Bose–Hubbard model on the square tube at fixed chemical potential: moment bootstrap

Each site of the infinite square tube (four legs, joined by a ring of rungs at every step) holds any number of bosons, n = b†b. A site has 2 leg bonds and 2 rung bonds.
H = −Σ_leg (b_i†b_j + h.c.) − 2 Σ_rung (b_i†b_j + h.c.) + 20 Σ n_i(n_i − 1) − 20 Σ n_i.
Bound e, the lowest energy per site over all particle numbers.

Bounds and proved ranges are rounded outwards (lower ends down, upper ends up). Gaps come from the rounded bounds.

For a first lower bound, dropping (b_i − b_j)†(b_i − b_j) ≥ 0 from every bond leaves 20n(n − 1) − 26n on each site. For n = 0, 1, 2, … this convex function starts 0, −26, −12, 42, so e ≥ −26.

Trial states give the upper bounds −20 from mean-field theory, which has n = 1; −20.4091 from a product of clusters of 4 sites; −20.2118, −20.4424, −20.5077 and −20.5201 from matrix-product states of bond dimension 2, 4, 8 and 12.

The bootstrap works with the moments of a large periodic lattice's ground state, which stays a ground state when averaged over the space group, complex conjugation and the global phase. Let 1 be a neighbour of site 0 across a leg bond and 2 be a neighbour across a rung bond, and average over the choices. Then
e = −20⟨n⟩ + 20⟨b†²b²⟩ − 2⟨b₀†b₁⟩ − 4⟨b₀†b₂⟩.
Minimizing this under constraints that the ground state obeys gives a lower bound. For any operators O, the matrix ⟨O†O′⟩ is positive (positivity), and ⟨[H, O]⟩ = 0 (stationarity). As no O can lower the energy, the matrix G(O, O′) = ½⟨O†[H, O′] + O′†[H, O]⟩ is positive too (stability). For example,
G(b, b) = 20⟨n⟩ − 40⟨b†²b²⟩ + 2⟨b₀†b₁⟩ + 4⟨b₀†b₂⟩
G(b†, b†) = −20 + 60⟨n⟩ + 40⟨b†²b²⟩ − 2⟨b₀†b₁⟩ − 4⟨b₀†b₂⟩
G(n, n) = 2⟨b₀†b₁⟩ + 4⟨b₀†b₂⟩
G(b², b²) = −80⟨b†³b³⟩ + 4⟨b₀†²b₀b₁⟩ + 8⟨b₀†²b₀b₂⟩
G(b†b², b†b²) = −20⟨b†²b²⟩ − 100⟨b†³b³⟩ − 40⟨b†⁴b⁴⟩ + 4⟨b₀†²b₀b₁⟩ + 8⟨b₀†²b₀b₂⟩ + 2⟨b₀†³b₀²b₁⟩ + 4⟨b₀†³b₀²b₂⟩
G(b†², b†²) = 480⟨n⟩ + 480⟨b†²b²⟩ + 80⟨b†³b³⟩ − 8⟨b₀†b₁⟩ − 16⟨b₀†b₂⟩ − 4⟨b₀†²b₀b₁⟩ − 8⟨b₀†²b₀b₂⟩
G(b, b†b²) = −20⟨b†²b²⟩ − 40⟨b†³b³⟩ + 2⟨b₀†²b₀b₁⟩ + 4⟨b₀†²b₀b₂⟩

The first rung is positivity for the operators 1, b₀², b₀³, and b, b† and n on site 0 and its 4 neighbours. Later rungs add stationarity and stability, which grow with the moments in use, and these groups of operators with their adjoints (not counting any that the first rung has):
hops (8 operators): b_i†b_j, n_j on bonds at site 0
far (46 operators): b within four steps
two-step (26 operators): b_i†b_k for two-step paths that contain site 0
cubics (42 operators): b_i, n_i b_i, n_i b_j, b_i†b_j² on the hops' bonds
pairs (17 operators): b_i², b_i b_j there
quartics (25 operators): b_i†²b_i², b_i†²b_i b_j, n_i n_j there
integers: ⟨O†(n₀ − m)(n₀ − m − 1)O′⟩ is positive, for m = 0…3 and O of degree 2 or less
Each dual certificate is checked in interval arithmetic. Its residual is controlled by a priori bounds ⟨b†ᵏbᵏ⟩ ≤ 1.7, 1.1, 0.26, 0.12, … for k = 1, 2, …, which follow from G(bᵏ, bᵏ) ≥ 0.

Each row keeps the earlier constraints. Where there was a choice, the first column shows the gap that each candidate would leave, and the best was taken. Gaps to −20.5201 are relative to the size of the best trial state's hopping energy, which is 1.09.
gap if added | added | moments | largest matrix | e ≥ | gap | seconds (other candidates excluded)
– | first rung | 13 | 6 | −26.4501 | 544% | 0.03
– | stationarity and stability | 21 | 6 | −26.4501 | 544% | 0.03
hops 64%, far 544%, two-step 310%, cubics 84%, pairs 544%, quartics 367%, integers 503% | hops | 95 | 14 | −21.2175 | 64% | 0.06
far 64%, two-step 26%, cubics 42%, pairs 60%, quartics 20%, integers 64% | quartics | 224 | 39 | −20.7416 | 20% | 0.2
far 20%, two-step 13%, cubics 18%, pairs 20%, integers 20% | two-step | 450 | 65 | −20.6655 | 13% | 0.6
far 11%, cubics 8.5%, pairs 13%, integers 12% | cubics | 678 | 65 | −20.6130 | 8.5% | 2
far 3.2%, pairs 8.4%, integers 7.9% | far | 1072 | 65 | −20.5545 | 3.2% | 6
pairs 3.1%, integers 2.9% | integers | 1092 | 65 | −20.5521 | 2.9% | 6
– | pairs | 1092 | 65 | −20.5517 | 2.9% | 6
The last rung has 134 stationarity equations. Its gap is 57% without stability, 26%* without quartics, 9.7% without cubics, 7.9% without far, 6.0% without hops, 4.9% without two-step, 3.2% without stationarity, 3.1% without integers and still 2.9% without pairs. An asterisk means that the solver stalled short of the optimum, and the entry is the best that was certified with those constraints or some of them.

Some optimal moments of the first and last rungs follow. They are uncertified, and quantities at an optimum use their unrounded values. Extremizing a moment on the last rung, with the energy held below the best trial state's, proves a range for it. A dash marks a first-rung moment that isn't in e, or a range that wasn't calculated.
moment | first rung | last rung | proved range
⟨n⟩ | 1.150 | 1.003 | 0.995 to 1.008
⟨b†²b²⟩ | 0.173 | 0.036 | 0.025 to 0.046
⟨b₀†b₁⟩ | 1.150 | 0.140 | 0.096 to 0.174
⟨b₀†b₂⟩ | 1.150 | 0.234 | –
⟨n₀n₁⟩ | – | 1.002 | –
⟨b†³b³⟩ | – | 0.0002 | –
At the last optimum, G(b, b†b²)² ≤ G(b, b) G(b†b², b†b²) reads 0.0737² ≤ 19.8 × 0.576. The bounds leave open whether the density is exactly 1. In all, −20.5517 ≤ e ≤ −20.5201. Fitted to the last rung's moments, the operator A ≈ b₀ + 17.7n₀b₀ − 0.92 Σ_leg b_j − 1.55 Σ_rung b_j + 0.032n₀ Σ_leg b_j − 0.21n₀ Σ_rung b_j − 1.3 Σ_leg n_j b_j − 1.52 Σ_rung n_j b_j has ⟨A†A⟩ = 0.033 before rounding, against 1.0 for its first term alone, so its square is a nearly tight constraint.

With stationarity, stability, hops, quartics and two-step added, at other chemical potentials:
coefficient of Σ n | e ≥ | trial state's e | ⟨n⟩
0 | −2.20 | −1.95 | 0.41 to 0.77
−10 | −10.83 | −10.51 | 0.88 to 1.02
−30 | −31.17 | −30.76 | 1.01 to 1.38
−40 | −45.28 | −44.46 | 1.35 to 1.83